Three proposed lower bounds for masses 1, 1 and ∞ and charges −1, −3/4 and 2

In the 3D continuum (ħ = 1), three particles with masses 1, 1 and ∞ and charges −1, −3/4 and 2 have
H = p₁²/2 + p₂²/2 + 3/(4r₁₂) − 2/r₁₃ − 3/(2r₂₃).
E is the bottom of the spectrum, with particle 3 fixed, with no exchange symmetry imposed.
Test these claims.
(a) In the bare ground state ⟨r₁₂⟩ ≤ 1.287, so Cauchy–Schwarz bounds 3/(4r₁₂) by (3/4)/1.287 times its projector, and E ≥ −25/8 + (3/4)/1.287.
(b) In exp(−2r₁₃ − 3r₂₃/2), H has a mean of −2.32471 and a variance of 0.4571. Free particles have energy 0, so by Temple's inequality E ≥ −2.32471 − 0.4571/2.32471.
(c) The exact ground state has ⟨1/r₁₂⟩ ≥ 1/(⟨r₁₃⟩ + ⟨r₂₃⟩), and 1s orbitals have ⟨r⟩ = 3/4 and 1, so E ≥ −25/8 + (3/4)/(3/4 + 1).

Final and intermediate bounds are rounded outwards (lower ones down, upper ones up) unless marked otherwise, with their coefficients rounded in the safe direction and a claim's variance up. Gaps come from the printed bounds.

1. A trial state. Any state's mean energy bounds E from above. Put r₁₂ = x + y, r₁₃ = x + z, r₂₃ = y + z, with volume r₁₂r₁₃r₂₃ dx dy dz. For the weight exp(−αx − βy − γz), let Π = αβγ. In units of 1/Π³, the overlap (the integral of 1) is 2(α + β + γ)(αβ + αγ + βγ) − 4Π, and the integral of 1/r₁₂ is 2α²β² + (α + β + γ)Π. By parts, ψ = e^(−F) has ⟨p²⟩ = ⟨∇²F⟩/2. Take ψ = exp(r₁₂/2 − 9r₁₃/2 − 3r₂₃).
ψ² has (α, β, γ) = (8, 5, 15), Π = 600 and overlap 2·28·235 − 4·600 = 10760. 1/r₁₂ gives 2·40² + 16800 = 20000, 1/r₁₃ gives 2·120² + 16800 = 45600 and 1/r₂₃ gives 2·75² + 16800 = 28050.
Then p₁² gives −(1/2)·20000 + (9/2)·45600 = 195200 and p₂² gives −(1/2)·20000 + 3·28050 = 74150. The kinetic energy is (1/2)·195200 + (1/2)·74150 = 134675 and the net attraction is −(3/4)·20000 + 2·45600 + (3/2)·28050 = 118275.
Multiplying the exponents by λ gives ⟨H⟩ ≤ 12.517λ² − 10.992λ. At λ ≈ 0.4391, E ≤ −10.992²/(4·12.517) ≤ −2.413.

2. A bound that holds. Without 3/(4r₁₂) the ground state is exp(−2r₁₃ − 3r₂₃/2), at −2 − 9/8 = −25/8, and the next level is 27/32 higher. The bare ground state has ⟨r₁₂⟩ = 3/4 + 3/3 − (3·2² + 7·2·(3/2) + 3·(3/2)²)/(2·(7/2)³) ≤ 1.287, so by Cauchy–Schwarz 3/(4r₁₂) is at least (3/4)/1.287 times its projector. That lifts this one state and leaves the next level where it is.
E ≥ −25/8 + min((3/4)/1.287, 27/32) = −8725/3432 ≥ −2.543.

3. The claims.
(a) comes to −2.543 (rounded down), and is sound. States orthogonal to the bare one get no repulsion from the projector, and start 27/32 higher, which is at least (3/4)/1.287 ≈ 0.5828.
(b) comes to about −2.521, which the bounds here don't decide. The argument fails. Temple needs the rest of the spectrum to lie above 0, but a continuum already starts at −2.
(c) comes to −2.696 (rounded up). That's true, as E ≥ −2.543, but the argument fails. Those radii belong to the bare orbitals, and nothing here bounds the exact state's.

Result: −2.543 ≤ E ≤ −2.413. Relative to the trial state's total binding, 2.413, the gaps are 5.4% (Bazley) and 5.4% (claim (a)).